A moment bootstrap for the ionic t–V model on the simple cubic lattice at n = 5/8

Spinless fermions move on an infinite three-dimensional lattice with sites A and B in each cell. Each cell's bonds, with the far end's cell offset in brackets, are A–B, B–A(1,0,0), B–A(0,1,0), B–A(0,0,1), B–A(0,1,1), A–B(1,−1,−1). Each site has six bonds.

  H = Σ_bonds [−t T_ij + V n_i n_j] + Σ_sites ε n_i,

with T_ij = c†_i c_j + h.c. and n_i = c†_i c_i. Here t = 1 and V = 2; ε = −1 on A; ε = 1 on B. There are n = 5/8 fermions per site, or 5/4 per cell, and e is the ground-state energy per site. Which families of operators raise the lower bound on e most?

Bounds on e are rounded outwards (lower ones down, upper ones up). Gaps and percentages come from the rounded bounds.

For any operators O_a, the matrix ⟨O_a† O_b⟩ is positive semidefinite. The expectation values (moments) of a ground state averaged over the symmetries of H obey this. So the least energy of all symmetric moments that do, and that have the given density, is a lower bound, which a sum of squares certifies. Sites are named by position, so B100 is site B of cell (1,0,0). The equations of motion
  [c(A111), H] = −[c(B011) + c(B100) + c(B101) + c(B110) + c(A111) + c(B111) + c(B200)] + 2 [n(B011) + n(B100) + n(B101) + n(B110) + n(B111) + n(B200)] c(A111),
  [c(B100), H] = −[c(A011) + c(A100) + c(A101) + c(A110) + c(A111) + c(A200)] + c(B100) + 2 [n(A011) + n(A100) + n(A101) + n(A110) + n(A111) + n(A200)] c(B100)
suggest which O to try.

Positive density matrices on single bonds, kept throughout, give e ≥ −0.7811. At that optimum the amplitudes g = ⟨c†_i c_j⟩ around site A have Σg² = 6 × 0.370² ≈ 0.821, above Pauli's limit ⟨n⟩(1 − ⟨n⟩) = 0.687 × 0.313 ≈ 0.215. Operators are taken from windows: those of radius 0 to 2, counted in bonds, around the sites A011 B011 A012 B100 B101 A111 hold 6, 26 and 68 sites. Taking as O every c_i and c†_i in the largest window gives 0.4365. With windows of radius 0, 1 and 2 this bound is 0.1011, 0.3978 and 0.4365.

Upper bounds come from trial states. Uncorrelated sites, filled at random so as to minimize just the on-site terms, have energy 1.125. A Hartree–Fock state with about equal densities on equivalent sites gives e ≤ 0.8297. Separate rods holding 13/18 of the bonds, in matrix-product states of bond dimension 50, give e ≤ 0.9237. Large domains of trial states with densities 1/2 and 3/4 give e ≤ 0.8261. A gap is the distance from a lower bound to 0.8261, relative to the energy 1.125 − 0.8261 = 0.2989 gained over the uncorrelated sites.

Each round now tries every remaining family and keeps the best. One-site operators fill the window of radius 2, and the others that of radius 1, which has 44 bonds. Here a pair i, j is a bond; a triple i, j, k is any three connected sites; l is two bonds from i; ñ_i = n_i − ½. Adjoints are included. The 7-site ρ is the density matrix of the sites A011 B011 A012 B100 A101 B101 A111. A ground state also has ⟨[H, O]⟩ = 0, which is tried for number-conserving O of low degree whose equation needs no new moments. Trials above a size limit were skipped. Each entry is the rise of the rounded lower bound, in percent of the distance 0.3896 from 0.4365 to the upper bound, and 0 stands for anything under 0.05.
family | new moments at first | round 1 | round 2 | round 3 | round 4 | round 5
{n_i, c†_i c_j} | 159 | 0 | 1.3 | 1.0 | kept | kept
c_i c_j | 38 | 0 | 0 | 0 | 0 | 0
ñ_i c_j | 231 | 65.1 | kept | kept | kept | kept
ñ_i ñ_j | 38 | 0 | 0 | 0 | 1.6 | kept
c_i c_j c_k | 404 | 0 | 0 | 0 | 0 | 0
c†_i c_l | 265 | 0 | 0 | 0 | not tried | not tried
c_i c_l | 136 | 0 | 0 | 0 | 0 | 0
ñ_i c_l | 701 | 0 | not tried | not tried | not tried | not tried
7-site ρ | 247 | 34.3 | 5.1 | kept | kept | kept
⟨[H, O]⟩ = 0 | 0 | no equations | 0.9 | 0.4 | 0.5 | 0.3
Once {n_i, c†_i c_j} is in, the gain from ñ_i ñ_j grows from 0% to 1.6%. Once ñ_i c_j is in, the gain from {n_i, c†_i c_j} grows from 0% to 1.3%. Most of what 7-site ρ offered in round 1 is also supplied by ñ_i c_j.

In the ladder each row adds to those above it. The last columns are some uncertified means at one optimum. Sums and limits use their unrounded values.
added | moments | largest matrix | seconds for this solve alone | lower bound | gap | n_i on A | n_i on B | T_ij | n_i n_j | Σg² | Pauli's limit
bonds only | 4 | 2 | <0.1 | −0.7811 | 538% | 0.687 | 0.563 | 0.740 | 0.250 | 0.821 | 0.215
c_i | 40 | 68 | <0.1 | 0.4365 | 130% | 0.759 | 0.491 | 0.310 | 0.250 | 0.144 | 0.183
ñ_i c_j | 271 | 156 | 0.9 | 0.6903 | 45% | 0.859 | 0.391 | 0.230 | 0.269 | 0.079 | 0.121
7-site ρ | 496 | 156 | 1 | 0.7100 | 39% | 0.865 | 0.385 | 0.226 | 0.271 | 0.077 | 0.117
{n_i, c†_i c_j} | 635 | 157 | 3 | 0.7139 | 38% | 0.865 | 0.385 | 0.224 | 0.271 | 0.075 | 0.117
ñ_i ñ_j | 759 | 201 | 3 | 0.7201 | 35% | 0.873 | 0.377 | 0.222 | 0.272 | 0.074 | 0.111
⟨[H, O]⟩ = 0 | 759 | 201 | 3 | 0.7212 | 35% | 0.870 | 0.380 | 0.224 | 0.273 | 0.075 | 0.113

From the bound 0.7212 after round 5, leaving out c_i costs 0.1424; ñ_i c_j costs 0.0996; 7-site ρ costs 0.0114; {n_i, c†_i c_j} costs 0.0095; ñ_i ñ_j costs 0.0055; ⟨[H, O]⟩ = 0 costs 0.0011.

The gap 0.1049 of the best bound splits among the terms of H by the difference of their uncertified means:
term | coefficient per site | mean in the bound | in the best trial state | part of the gap
n_i on A | −0.5 | 0.86996 | 0.93496 | −0.0325
n_i on B | 0.5 | 0.38004 | 0.31504 | −0.0325
T_ij | −3 | 0.22389 | 0.17742 | 0.1394
n_i n_j | 6 | 0.27299 | 0.27804 | 0.0303
These approximate parts add up to 0.1047.

Result: 0.7212 ≤ e ≤ 0.8261, a gap of 35%. The best single-domain mean-field energy found, 0.8297, is too high by 0.0036 to 0.1085.